Temple and Lehmann bounds for a sum of two powers in the d wave

In the continuum in three dimensions, H = −∇² + V(r) (ħ = 1, mass ½), with V(r) = r³ + 0.2√r. Bound the lowest level E with ℓ = 2, using N-term polynomials in r times r³ e^(−2.5r) or in r² times r³ e^(−0.8r²) as reduced radial functions. Errors are relative to the kinetic energy.

Bounds are rounded outwards (lower ones down, upper ones up), and Temple's parameter ρ is rounded down. Errors and the gap come from the printed numbers.

Temple's bound, E ≥ ⟨H⟩ − σ²/(ρ − ⟨H⟩) with σ² = ⟨H²⟩ − ⟨H⟩², follows from (H − E)(H − ρ) ≥ 0. It needs a ρ above ⟨H⟩ and no higher than the rest of this sector's spectrum. Interval arithmetic shows V ≥ −2.83 + 2.7556r². That harmonic potential, a constant plus b²r² with b = 1.66, adds b(4n + 7) to that constant for n nodes. It therefore has its second level at −2.83 + 1.66·11 ≈ 15.430, so take ρ = 15.43. For reference, node counting gives 9.38744332 < E < 9.38744333, with a kinetic energy near 5.51. The tables give the N-term Ritz upper bound, that state's variance and Temple bound, and Lehmann's lower bound. Brackets give errors from the middle of the node count's interval.

For u = r³ e^(−2.5r), Hu/u = 15/r − 6.25 + 0.2√r + r³. ⟨1/r⟩ = 5/6 ≈ 0.8333333, ⟨√r⟩ = 3003√5 √π/10240 ≈ 1.162292 and ⟨r³⟩ = 4.032, so ⟨H⟩ ≈ 10.51446. The square is 225/r² − 187.5/r + 6/√r + 39.0625 − 2.5√r + 0.04r + 30r² − 12.5r³ + 0.4r^(7/2) + r⁶, so ⟨H²⟩ ≈ 187.500 − 156.250 + 5.364 + 39.063 − 2.906 + 0.056 + 67.200 − 50.400 + 2.253 + 42.578 ≈ 134.458 and σ² ≈ 23.904. Temple subtracts 23.904/4.9155 ≈ 4.863.
With u normalized and ru added, the matrices of 1, H and H² are S ≈ [[1, 1.4], [1.4, 2.24]], H ≈ [[10.5145, 14.6627], [14.6627, 26.3336]] and G ≈ [[134.458, 187.295], [187.295, 419.673]]. From the unrounded entries, Ritz's equation is λ² − 31.5373λ + 221.031 ≈ 0. Lehmann's bound, the best Temple bound in the span, is the root below ρ of det(G − ρH − λ(H − ρS)), here λ² − 49.0277λ + 245.152 ≈ 0.
N | Ritz | its σ² | its Temple bound | Lehmann
1 | 10.52 (21%) | 23.9 | 5.65 (68%) | 5.65 (68%)
2 | 10.52 (21%) | 23.94 | 5.64 (68%) | 5.65 (68%)
3 | 9.65 (4.8%) | 10.68 | 7.80 (29%) | 8.55 (15%)
4 | 9.521 (2.4%) | 5.41 | 8.60 (14%) | 9.00 (7.0%)
6 | 9.412 (0.45%) | 2.49 | 8.99 (7.2%) | 9.25 (2.5%)
8 | 9.399 (0.21%) | 1.34 | 9.17 (3.9%) | 9.320 (1.2%)
At N = 8 (80 ms), the Ritz state's innermost 1% of probability carries 19% of σ², and its outermost 1% carries 73%.

For u = r³ e^(−0.8r²), Hu/u = 11.2 + 0.2√r − 2.56r² + r³. ⟨√r⟩ ≈ 1.18334014, ⟨r²⟩ = 35/16 = 2.1875 and ⟨r³⟩ = 2√10/√π ≈ 3.56824823, so ⟨H⟩ ≈ 9.4049163. The square is 125.44 + 4.48√r + 0.04r − 57.344r² − 1.024r^(5/2) + 22.4r³ + 0.4r^(7/2) + 6.5536r⁴ − 5.12r⁵ + r⁶, so ⟨H²⟩ ≈ 125.440000 + 5.301364 + 0.057092 − 125.440000 − 2.840016 + 79.928760 + 1.861914 + 40.320000 − 57.091972 + 21.148682 ≈ 88.68582 and σ² ≈ 0.23337. Temple subtracts 0.23337/6.0251 ≈ 0.03873.
Adding r²u gives S ≈ [[1, 2.1875], [2.1875, 6.15234]], H ≈ [[9.40492, 20.4555], [20.4555, 66.9778]] and G ≈ [[88.6858, 191.291], [191.291, 784.256]]. From the unrounded entries, Ritz's equation is λ² − 25.8541λ + 154.693 ≈ 0. Lehmann's is λ² − 27.0921λ + 166.029 ≈ 0.
N | Ritz | its σ² | its Temple bound | Lehmann
1 | 9.405 (0.32%) | 0.233 | 9.366 (0.39%) | 9.366 (0.39%)
2 | 9.404 (0.30%) | 0.232 | 9.365 (0.41%) | 9.366 (0.39%)
3 | 9.38794 (0.0090%) | 0.0119 | 9.3859 (0.028%) | 9.3861 (0.024%)
4 | 9.3874522 (0.00016%) | 0.000259 | 9.387409 (0.00062%) | 9.387410 (0.00060%)
6 | 9.387443376 (9.3×10⁻⁷%) | 2.94×10⁻⁶ | 9.38744288 (8.1×10⁻⁶%) | 9.38744290 (7.7×10⁻⁶%)
At N = 6 (0.1 s), the Ritz state's innermost 1% of probability carries 7% of σ², and its outermost 1% carries 71%. The node count's ρ = 16.34 would take Lehmann's bound to 9.38744296 (6.6×10⁻⁶%).

With ρ = 15.43, the tables give at best 9.38744290 ≤ E ≤ 9.387443376, a gap of 8.6×10⁻⁶%.